Boundary terms in a cluster bound for the Hubbard model on the square lattice of coupled ladders at n = 1

Spin-½ electrons move on an infinite two-dimensional lattice with sites A and B in each cell. Each cell's bonds, with the far end's cell offset in brackets, are of three types:
  α (in ladders): A–B, with t = 1
  β (in ladders): A–A(0,1), B–B(0,1), with t = 1
  γ (between ladders): B–A(1,0), with t = 0.7
Each site has four bonds.

  H = −Σ_bonds t T_ij + Σ_sites (U/2) q_i²,

with T_ij = Σ_σ (c†_iσ c_jσ + h.c.) and q_i = n_i − 1. Here U = 3. There is n = 1 electron per site, and e is the ground-state energy per site.

Take the cluster A00 B00 A01 B01 B02 A11, with sites numbered 1 to 6 in that order. Sites are named by position, so B10 is site B of cell (1,0). Which equalities between the means of equivalent operators raise its lower bound on e most, once the weights of H's own terms are optimized?

Bounds are rounded outwards (lower ones down, upper ones up). Gaps and percentages come from the printed numbers.

Averaging a ground state over the lattice's symmetries keeps its energy and gives equivalent terms equal means. All sites are equivalent. So if a cluster operator h has the same total coefficient, for each type of term, as one cell of H, then 2e = ⟨h⟩, which is at least the lowest level λ of h over all sectors of particle number and Sᶻ. Particle–hole symmetry makes a chemical potential unnecessary. A cluster's means refer to the lowest state of h, or to a mixture if there are several. The cluster has the bonds α 12 34, β 13 24 45, γ 46. Equal weights give
  h = −0.5(T_12 + T_34) − (2/3)(T_13 + T_24 + T_45) − 0.7 T_46 + 0.5(q_1² + q_2² + q_3² + q_4² + q_5² + q_6²),
and e ≥ −1.4633. The largest sector has 400 states. Some of the means that should agree are (uncertified)
  q_1² 0.357, q_2² 0.221, q_3² 0.309, q_4² 0.413, q_5² 0.227, q_6² 0.251;
  T_12 0.801, T_34 0.392;
  T_13 1.551, T_24 0.805, T_45 1.162.
The optimized weights round to
  h = −0.15 T_12 − 0.85 T_34 − 0.13 T_13 − T_24 − 0.87 T_45 − 0.7 T_46 + 0.18 q_1² + 0.11 q_2² + 0.01 q_3² + 2.64 q_4² + 0.08 q_5² − 0.02 q_6².
With 0, 1, 2, … electrons the lowest levels are about 3.00, −0.50, −2.08, −2.33, −2.476, −2.499, −2.503, −2.499, −2.476, −2.33, −2.08, −0.50, 3.00. The proved minimum gives e ≥ −2.5026/2 = −1.2513.

Upper bounds come from trial states. Uncorrelated sites, filled at random so as to minimize just the on-site terms, have energy 0. A Hartree–Fock state in a doubled cell (local spins up to 0.30, hardly any net spin) gives e ≤ −0.8539. Separate strips holding 7/8 of the bonds, in matrix-product states of bond dimension 120, give e ≤ −0.8347. A gap is the distance from a lower bound to −0.8539, relative to the energy 0.8539 gained over the uncorrelated sites.

If operators F and G are equivalent in the lattice, a multiple of F − G may be added to h, and the best one forces ⟨F⟩ = ⟨G⟩. We write S_i for the spin at i, P_ij = c†_i↑ c†_i↓ c_j↓ c_j↑ + h.c., X_ij = Σ_σ (c†_iσ c_jσ + h.c.)(n_i,−σ − ½), S_ij = ½ c†_i σ c_j + h.c. (σ being the Pauli matrices) and R_kij = c†_k↑ c†_k↓ (c_i↓ c_j↑ + c_j↓ c_i↑) + h.c. For the five types of operator whose means disagree most, among simple ones on up to three orbitals, imposing just the most violated relation gives
  X_32 − X_41, with mean 0.205: e ≥ −1.2370;
  X_65 − X_26, with mean 0.183: e ≥ −1.2477;
  S_2·S_3 − S_1·S_4, with mean 0.112: e ≥ −1.2368;
  P_14 − P_23, with mean 0.107: e ≥ −1.2405;
  q_1 q_4 − q_2 q_3, with mean 0.107: e ≥ −1.2425.
Each step below makes such trials and keeps the best, reoptimizing all coefficients. An arrow is a translation, and ~ another symmetry.
step | F | G | their sites | ⟨F⟩, ⟨G⟩ before | both after | lower bound | its rise as a share of the starting gap
1 | S_2·S_3 | S_1·S_4 | B00 A01 ~ A00 B01 | 0.117, 0.005 | 0.025 | −1.2368 | 3.6%
2 | S_3·S_14 | S_4·S_23 | A01 A00 B01 ~ B01 B00 A01 | −0.143, −0.221 | −0.190 | −1.2306 | 1.6%
3 | S_2·S_14 | S_4·S_35 | B00 A00 B01 → B01 A01 B02 | −0.146, −0.220 | −0.185 | −1.2259 | 1.2%
4 | X_65 | X_62 | A11 B02 ~ A11 B00 | 0.205, −0.041 | 0.140 | −1.2250 | 0.2%
5 | q_4 T_23 | q_2 T_14 | B01 B00 A01 ~ B00 A00 B01 | −0.163, −0.195 | −0.175 | −1.2240 | 0.3%
6 | R_214 | R_423 | B00 A00 B01 ~ B01 B00 A01 | 0.196, 0.163 | 0.174 | −1.2220 | 0.5%
7 | S_1·S_35 | S_5·S_14 | A00 A01 B02 ~ B02 A00 B01 | 0.277, 0.218 | 0.219 | −1.2212 | 0.2%
8 | X_62 | X_26 | A11 B00 ~ B00 A11 | 0.135, 0.035 | 0.096 | −1.2208 | 0.1%
9 | X_35 | X_14 | A01 B02 → A00 B01 | 0.094, −0.009 | −0.003 | −1.2203 | 0.1%

At step 2 the largest mismatch, 0.147 between X_65 and X_62, would have gained 0.0007, against 0.0062 for the one kept.

Optimizing the weights of H's terms imposes 8 relations and gives −1.2513. Whole families, with Y_ij = Σ_σ (c†_iσ c_jσ + h.c.)(n_i,−σ − n_j,−σ)², add to that:
family | more relations | lower bound | share of that gap closed
+ q_k² S_i·S_j | 24 | −1.2261 | 6.3%
+ X_ij | 9 | −1.2298 | 5.4%
+ q_k² T_ij | 13 | −1.2329 | 4.6%
+ S_k·S_ij | 11 | −1.2334 | 4.5%
+ R_kij | 11 | −1.2339 | 4.4%
+ S_i·S_j | 6 | −1.2351 | 4.1%
+ P_ij | 6 | −1.2384 | 3.2%
+ q_k T_ij | 11 | −1.2396 | 2.9%
+ q_i q_j | 6 | −1.2405 | 2.7%
+ q_i² q_j² | 6 | −1.2493 | 0.5%
+ Y_ij | 3 | −1.2501 | 0.3%
+ the families on up to two orbitals together | 36 | −1.2188 | 8.2%
+ the families on up to three orbitals together | 106 | −1.2107 | 10%
The first eight families' largest mismatches at the optimized weights are q_2² S_3·S_4 0.011 against q_4² S_1·S_2 −0.043; X_32 0.214 against X_41 0.009; q_4² T_12 0.270 against q_3² T_12 0.172; S_3·S_14 −0.152 against S_4·S_35 −0.250; R_314 0.222 against R_435 0.160; S_2·S_3 0.117 against S_1·S_4 0.005; P_14 −0.001 against P_23 −0.108; q_4 T_35 −0.160 against q_3 T_14 −0.222.
The last row took 23 s from a warm start, and the nine chosen relations reach 76% of its gain over their starting point.

The gap 0.3568 of the best bound splits among the terms of H by the difference of their uncertified means:
term | coefficient per site | mean in the bound | in the best trial state | part of the gap
q_i² | 1.5 | 0.3564 | 0.3242 | −0.048
T_ij on α bonds | −0.5 | 0.8256 | 0.7132 | 0.056
T_ij on β bonds | −1 | 1.0317 | 0.8064 | 0.225
T_ij on γ bonds | −0.35 | 0.8594 | 0.5063 | 0.124

Result: −1.2107 ≤ e ≤ −0.8539, a gap of 42%. The lower bound comes from adding the families on up to three orbitals together, by a separate certificate that is not shown.